Sobolev-type inequalities for a quadratic-plus-quartic potential on the line

(a) A particle on the line has H = −d²/dx² + V with V = x⁴/2 + x² (ħ²/2m = 1). E₀ is its lowest energy. Bound E₀ from below by integrals over the classically allowed region.
(b) E₀ is its lowest energy among odd states. The rest is as in (a).

Bounds are rounded outwards (lower ones down, upper ones up), and integrals are rounded up. Gaps and percentages come from the rounded numbers as printed.

(a) The ground state has no node, so work among even states. By symmetry all formulas are written for x > 0.

On the line, a well −v binds with energy at most κ², where κ^(2p − 1) = Cₚ∫vᵖ, C₁ = 1/2, C₂ = 3/16 and C₃ = 5/36 (Keller's sharp form of Sobolev's inequality). V increases, so with μ = V(R) it is at least μ − v, where v = μ − V on |x| < R and 0 elsewhere.

With x = Rs, μ − V = a(1 − s⁴) + b(1 − s²), where a = R⁴/2 and b = R². With Iₚ = ∫vᵖ over (0, R), E₀ ≥ μ − (2CₚIₚ)^(2/(2p − 1)).

I₁ = R(4a/5 + 2b/3) = 2R⁵/5 + 2R³/3. At R = 0.8, with each term rounded up, that is at most 0.1311 + 0.3414 = 0.4725, so E₀ ≥ (1/2)·0.8⁴ + 0.8² − (0.4725)² > 0.62154.

I₂ = R(32a²/45 + 128ab/105 + 8b²/15) = 8R⁹/45 + 64R⁷/105 + 8R⁵/15. At R = 14/11, with each term rounded up, that is at most 1.558 + 3.298 + 1.782 = 6.638, so E₀ ≥ (1/2)(14/11)⁴ + (14/11)² − ((3/8)·6.638)^(2/3) > 1.09503.

I₃ = R(128a³/195 + 1984a²b/1155 + 32ab²/21 + 16b³/35) = 16R¹³/195 + 496R¹¹/1155 + 16R⁹/21 + 16R⁷/35. At R = 1.5, with each term rounded up, that is at most 15.97 + 37.15 + 29.3 + 7.82 = 90.24, so E₀ ≥ (1/2)·1.5⁴ + 1.5² − ((5/18)·90.24)^(2/5) > 1.15348.

Upper bound. The mean energy of any trial state is at least E₀. The state ψ = e^(−ax²/2) has ⟨xⁿ⁺²⟩/⟨xⁿ⟩ = (n + 1)/(2a), and kinetic energy a/2. So ⟨H⟩ = a/2 + 3/(8a²) + 1/(2a), which has a minimum near a = 1.43, and a = 3/2 gives E₀ ≤ 3/4 + 1/6 + 1/3 = 5/4 = 1.25.

A more flexible state does better. Take ψ = (1 + 2x²/5)φ with φ = e^(−x²), so that ψ′/φ = −4x³/5 − 6x/5. Averaging over the normalized φ², ⟨xⁿ⁺²⟩/⟨xⁿ⟩ = (n + 1)/4, so ⟨x²⟩ = 1/4, ⟨x⁴⟩ = 3/16, ⟨x⁶⟩ = 15/64 and ⟨x⁸⟩ = 105/256. Then
  norm = ⟨4x⁴/25 + 4x²/5 + 1⟩ = 3/100 + 1/5 + 1 = 123/100
  kinetic = ⟨16x⁶/25 + 48x⁴/25 + 36x²/25⟩ = 3/20 + 9/25 + 9/25 = 87/100
  potential = ⟨2x⁸/25 + 14x⁶/25 + 13x⁴/10 + x²⟩ = 21/640 + 21/160 + 39/160 + 1/4 = 421/640
and E₀ ≤ (87/100 + 421/640)/(123/100) = 4889/3936 < 1.24213.

So 1.15348 ≤ E₀ ≤ 1.24213, a gap of 7.1% of the zero-point energy. Numerically (uncertified) E₀ ≈ 1.241854. On the same scale the lower bounds 0.62154, 1.09503 and 1.15348 miss it by 50%, 12% and 7.1%, and the upper bounds 1.25000 and 1.24213 by 0.66% and 0.022%.

(b) Writing ψ = xf(|x|) makes f a radial function in 3 dimensions, with ∇²f = f″ + 2f′/x and weight x². Below, x stands for |x|.

In the variable ln x, H ≥ μ says that the well x²(μ − V) binds with κ ≤ 1/2. V increases, so for μ = V(R) it is enough that Cₚ∫x^(2p − 1)(μ − V)ᵖ dx over (0, R) is at most (1/2)^(2p − 1).

With x = Rs, μ − V = a(1 − s⁴) + b(1 − s²), where a = R⁴/2 and b = R². Let Iₚ = ∫x^(2p − 1)(μ − V)ᵖ over (0, R).

I₁ = R²(a/3 + b/4) = R⁶/6 + R⁴/4. At R = 1.19, with each term rounded up, that is at most 0.4733 + 0.5014 = 0.9747, within the allowed 1, so E₀ ≥ (1/2)·1.19⁴ + 1.19² > 2.418.

I₂ = R⁴(a²/12 + 7ab/60 + b²/24) = R¹²/48 + 7R¹⁰/120 + R⁸/24. At R = 1.18, with each term rounded up, that is at most 0.1519 + 0.3054 + 0.1567 = 0.614, within the allowed 2/3, so E₀ ≥ (1/2)·1.18⁴ + 1.18² > 2.361.

I₃ = R⁶(8a³/315 + 29a²b/560 + ab²/28 + b³/120) = R¹⁸/315 + 29R¹⁶/2240 + R¹⁴/56 + R¹²/120. At R = 1.1, with each term rounded up, that is at most 0.0177 + 0.0595 + 0.0679 + 0.0262 = 0.1713, within the allowed 9/40, so E₀ ≥ (1/2)·1.1⁴ + 1.1² = 38841/20000 > 1.942.

Upper bound. The state f = e^(−ax²/2) has ⟨xⁿ⁺²⟩/⟨xⁿ⟩ = (n + 3)/(2a), and kinetic energy 3a/2. So ⟨H⟩ = 3a/2 + 15/(8a²) + 3/(2a), which has a minimum near a = 1.60, and a = 3/2 gives E₀ ≤ 9/4 + 5/6 + 1 = 49/12 < 4.084.

So 2.418 ≤ E₀ ≤ 4.084, a gap of 41% of the height above the bottom of the well. Numerically (uncertified) E₀ ≈ 4.0519. On the same scale the lower bounds 2.418, 2.361 and 1.942 miss it by 40%, 42% and 52%, and the upper by 0.79%.